Free energy of the Ising antiferromagnet in a field on the edge-decorated triangular lattice

The infinite edge-decorated triangular lattice has sites A, B, C and D in each cell (x,y). The bonds are A–B, A–B(−1,0), B–C, B–C(1,−1), B–D, B–D(0,−1) and their translates, where a bare letter means cell 0. Each site has a spin + or −, and δᵢⱼ is 1 for equal spins and 0 otherwise, while uᵢ is 1 for + and 0 for −. The Boltzmann weight has a factor (1/2)^δᵢⱼ for each bond and 3^uᵢ for each site. Up to a shift of the energy's zero, that is H = −ΣJσᵢσⱼ − hΣσᵢ with βJ = −0.347 and βh = 0.549. Z sums these weights on a box of N sites with free boundaries. Bound p = lim (ln Z)/N, which is −βf per site.

Bounds are rounded outwards (lower ones down, upper ones up). Gaps and percentages come from the printed numbers.

Give the states +, − independent probabilities (9/10, 1/10) on A, C and D; (1/10, 9/10) on B. By Gibbs–Bogoliubov, p is at least any state's entropy plus its mean log weight, here 0.3251 + (27/100) ln(1/2) + (7/10) ln 3, so p ≥ 0.9069.

Order the sites by y, then x, then letter, and write the weight as a product of one factor W per site, which depends on that site and on a few earlier ones, its shield. Summing over the last site turns its W into a number R(shield), and so on backwards, so each site multiplies Z by between min R and max R. Moving a positive factor from some sites in one W to their translates in another leaves p unchanged, and can make R more even. Each site is numbered 0, and its shield 1, 2, … is the first k of its list, but always includes those before the semicolon, with which it interacts.
A: B(−1,0); C(1,−1), D(0,−1), D(−1,0), C(2,−1), D(1,−1), C(3,−1), D(2,−1), C(−1,0)
B: A, C(1,−1), D(0,−1); D(−1,0), C(2,−1), D(1,−1), C(3,−1), D(2,−1), C(−1,0)
C: B; D(−1,0), C(−1,0), D(−2,0), C(2,−1), D(1,−1), C(−2,0), D(−3,0), C(3,−1)
D: B; C, D(−1,0), C(2,−1), D(1,−1), C(3,−1), D(2,−1), C(−1,0), D(−2,0)

With nothing moved, only the sites that interact with site 0 matter.
A: W = (1/2)^δ₀₁ · 3^u₀, so R(+) = 3/2 + 1 = 5/2, R(−) = 3 + 1/2 = 7/2.
B: W = (1/2)^(δ₀₁ + δ₀₂ + δ₀₃) · 3^u₀, so R(+++) = 3/8 + 1 = 11/8, R(++−) = R(+−+) = R(−++) = 3/4 + 1/2 = 5/4, R(+−−) = R(−+−) = R(−−+) = 3/2 + 1/4 = 7/4, R(−−−) = 3 + 1/8 = 25/8.
C: W = (1/2)^δ₀₁ · 3^u₀, so R(+) = 3/2 + 1 = 5/2, R(−) = 3 + 1/2 = 7/2.
D: W = (1/2)^δ₀₁ · 3^u₀, so R(+) = 3/2 + 1 = 5/2, R(−) = 3 + 1/2 = 7/2.
Hence 5/2 × 5/4 × 5/2 × 5/2 ≤ e^(4p) ≤ 7/2 × 25/8 × 7/2 × 7/2, and 0.743 ≤ p ≤ 1.225.

At k = 1, move factors from 1 of A to 0 of B; 1 of B to 0 of A; 3 of B to 0 of D; 1 of C to 0 of B and 1 of D to 0 of B.
A: W = (1/2)^δ₀₁ · 3^u₀ · (7/5)^u₁ · (24/25)^u₀, so R(+) = 252/125 + 7/5 = 427/125, R(−) = 72/25 + 1/2 = 169/50.
B: W = (1/2)^(δ₀₁ + δ₀₂ + δ₀₃) · 3^u₀ · (5/7)^(3u₀) · (25/24)^(u₁ + u₃), so R(+++) = 0.148 + 1.085 = 1.233, R(++−) = R(−++) = 0.2847 + 0.5208 = 0.8055, R(+−+) = 0.2966 + 0.5425 = 0.8391, R(+−−) = R(−−+) = 0.5694 + 0.2604 = 0.8298, R(−+−) = 0.5466 + 0.2500 = 0.7966, R(−−−) = 1.093 + 0.125 = 1.218.
C: W = (1/2)^δ₀₁ · 3^u₀ · (7/5)^u₁, and R = 21/10 + 7/5 = 7/2 always.
D: W = (1/2)^δ₀₁ · 3^u₀ · (24/25)^u₀ · (7/5)^u₁, so R(+) = 252/125 + 7/5 = 427/125, R(−) = 72/25 + 1/2 = 169/50.
Hence, rounding outwards, 169/50 × 0.7966 × 7/2 × 169/50 ≤ e^(4p) ≤ 427/125 × 1.234 × 7/2 × 427/125, and 0.865 ≤ p ≤ 0.980.

At k = 2, move factors from 1,2 of B to 0,2 of A; 2,3 of B to 0,2 of C; 1 of A to 0 of B; 2 of A to 0 of C; 1 of C to 0 of B; 2 of C to 0 of D and 1 of D to 0 of B.
A: W = (1/2)^δ₀₁ · 3^u₀ · (11/9)^δ₀₂ · (7/5)^u₁ · (10/11)^u₂, so R(++) = 7/3 + 14/11 = 119/33, R(+−) = 21/10 + 77/45 = 343/90, R(−+) = 10/3 + 5/11 = 125/33, R(−−) = 3 + 11/18 = 65/18.
B: W = (1/2)^(δ₀₁ + δ₀₂ + δ₀₃) · 3^u₀ · (9/11)^(δ₁₂ + δ₂₃) · (5/7)^u₀ · (7/10)^(2u₀), so R(+++) = 0.0879 + 0.6694 = 0.7573, R(++−) = R(−++) = 0.2148 + 0.4091 = 0.6239, R(+−+) = 0.2625 + 0.5000 = 0.7625, R(+−−) = R(−−+) = 0.42955 + 0.20455 = 0.6341, R(−+−) = 0.5250 + 0.2500 = 0.7750, R(−−−) = 0.7029 + 0.0837 = 0.7866.
C: W = (1/2)^δ₀₁ · 3^u₀ · (11/9)^δ₀₂ · (11/10)^u₀ · (10/7)^u₁ · (9/10)^u₂, so R(++) = 363/140 + 9/7 = 543/140, R(+−) = 33/14 + 110/63 = 517/126, R(−+) = 363/100 + 9/20 = 102/25, R(−−) = 33/10 + 11/18 = 176/45.
D: W = (1/2)^δ₀₁ · 3^u₀ · (10/9)^u₀ · (10/7)^u₁, so R(++) = R(+−) = 50/21 + 10/7 = 80/21, R(−+) = R(−−) = 10/3 + 1/2 = 23/6.
Hence, rounding outwards, 119/33 × 0.6238 × 543/140 × 80/21 ≤ e^(4p) ≤ 343/90 × 0.7866 × 517/126 × 23/6, and 0.875 ≤ p ≤ 0.964.

Next, arbitrary moved factors are optimized for each side separately, the lower one by a local search. The upper bound is then the Markov entropy decomposition, which replaces the entropy per site by that of a site given its shield. Gaps are relative to Δ = p − 0.7226, the gain over uniformly random states, which is 0.208 at the midpoint of the best bounds.
k | shield states | p ≥ | p ≤ | gap/Δ | time
1 | 14 | 0.923 | 0.976 | 25% | 0.1 s
2 | 20 | 0.926 | 0.951 | 12% | 0.1 s
3 | 32 | 0.928 | 0.939 | 5.3% | 0.2 s
4 | 64 | 0.9286 | 0.9358 | 3.5% | 0.2 s
5 | 128 | 0.9293 | 0.9340 | 2.3% | 0.2 s
6 | 256 | 0.93012 | 0.93091 | 0.38% | 0.4 s
7 | 512 | 0.93015 | 0.93084 | 0.33% | 0.6 s
8 | 1,024 | 0.93019 | 0.93067 | 0.23% | 1 s
9 | 2,048 | 0.93025 | 0.93055 | 0.14% | 8 s

The Bethe approximation, 0.93019, lies 0.029% of Δ below the best lower bound. At k = 7, the upper bound is 1.225 with nothing moved, 0.9755 with one-site factors, 0.93131 with pairs, 0.93092 with triples and 0.93084 with four-site factors, as with all factors.

The local distribution that attains the k = 9 upper bound has, uncertified, ⟨δᵢⱼ⟩ = 0.226 and ⟨uᵢ⟩ = 0.684, against 0.180 and 0.700 in the product state. With the weight 3^(uᵢ) changed to w^(uᵢ), the bounds on p are these.
w | product state ≥ | k = 7 ≥ | k = 7 ≤
3/2 | 0.440 | 0.4833 | 0.4860
2 | 0.628 | 0.6611 | 0.6626
5/2 | 0.780 | 0.80695 | 0.80791
3 | 0.906 | 0.93015 | 0.93084
4 | 1.111 | 1.13057 | 1.13099
5 | 1.272 | 1.29024 | 1.29054
8 | 1.621 | 1.63647 | 1.63660